Proving the ground-state spin of a dimer of corner-sharing t₂g ions with 10 electrons as the crystal field varies

The cluster has six orbitals and 10 electrons, with model parameters in eV:
- ion A: orbitals xz, yz and xy at ε = 0, with xz raised by 0.3; U = 4, J = 0.8
- ion B: orbitals xz, yz and xy at ε = −1, with xz raised by 0.3; U = 4, J = 0.8
Each atom has Σ εᵢnᵢ + U Σ nᵢ↑nᵢ↓, plus Kanamori's (U − 5J/2)nᵢnⱼ − 2J Sᵢ·Sⱼ + J(c†ᵢ↑c†ᵢ↓cⱼ↓cⱼ↑ + h.c.) for each pair of its orbitals. The hopping −t Σσ (c†ᵢσ cⱼσ + h.c.) has t = 0.5 for A(xz)–B(xz) and A(yz)–B(yz).

Let H(λ) be this Hamiltonian with λ eV added to the levels of A(yz) and B(yz). E(S) is the finite model's lowest energy with 10 electrons and total spin S. Which spin is lowest at each point of 0 ≤ λ ≤ 1.5?

Lower bounds are rounded down (after a tiny safety margin that can shift even round values), intervals where the spin is proved are rounded inwards, and those that contain a crossing outwards. Percentages come from the printed intervals.

Values on a grid prove nothing in between, but each E is a minimum of functions linear in λ, and so is concave. It therefore lies above the chord through any two lower bounds, between their points, and below the straight line ⟨H(λ)⟩ of any one trial state, whose slope is that state's occupation of the raised orbitals. The lower bounds below come from verified Cholesky factorizations (the numbers of multiplets are 21 for S = 0 and 15 for S = 1; 0.06 s in all), and the lines from the lowest state at each point, rounded upwards.

λ | E(0) ≥ | line above E(0) | E(1) ≥ | line above E(1)
0 | 43.3319 | 43.332 + 3.9864λ | 43.3193 | 43.3194 + 3.0001λ
0.5 | 44.9305 | 43.9156 + 2.03λ | 44.8193 | 43.3194 + 3.0001λ
0.7 | 45.3341 | 43.9261 + 2.0116λ | 45.4193 | 43.3194 + 3.0001λ
1.5 | 46.9390 | 43.9333 + 2.0039λ | 47.1999 | 44.2001 + 2.0001λ

The lines above E(0) from λ = 0.7 and 1.5 meet at λ ≈ 0.93506, at a height of 45.8071. The rival chord, under E(1), is at 45.9425 there and clears both ends too, so S = 0 on that whole interval. Between λ = 0.5 and 0.7, the chord under E(0) minus the line 43.3194 + 3.0001λ above E(1) goes from 0.11105 to −0.08537, which gives S = 1 from 0.5 up to 0.613. Between λ = 0.7 and 0.5, the chord under E(1) minus the line 43.9261 + 2.0116λ above E(0) goes from 0.08508 to −0.1126, which gives S = 0 from 0.7 down to 0.614. The points were chosen one at a time, each near the middle of a long stretch that was still open. Using every interval's chords and the lines from its two ends, they decide this much:

point added | proved | share of the range left open
0 and 1.5 | S = 1 on (0, 0.02); S = 0 on (1.06, 1.5) | 69%
0.5 | S = 1 on (0, 0.61); S = 0 on (0.81, 1.5) | 13%
0.7 | S = 1 on (0, 0.613); S = 0 on (0.614, 1.5) | 0.067%

The triplet and the singlet cross somewhere in 0.613 ≤ λ ≤ 0.614. At λ = 0.7 their lines' slopes are 3.0001 and 2.0116, so raising λ favours the singlet.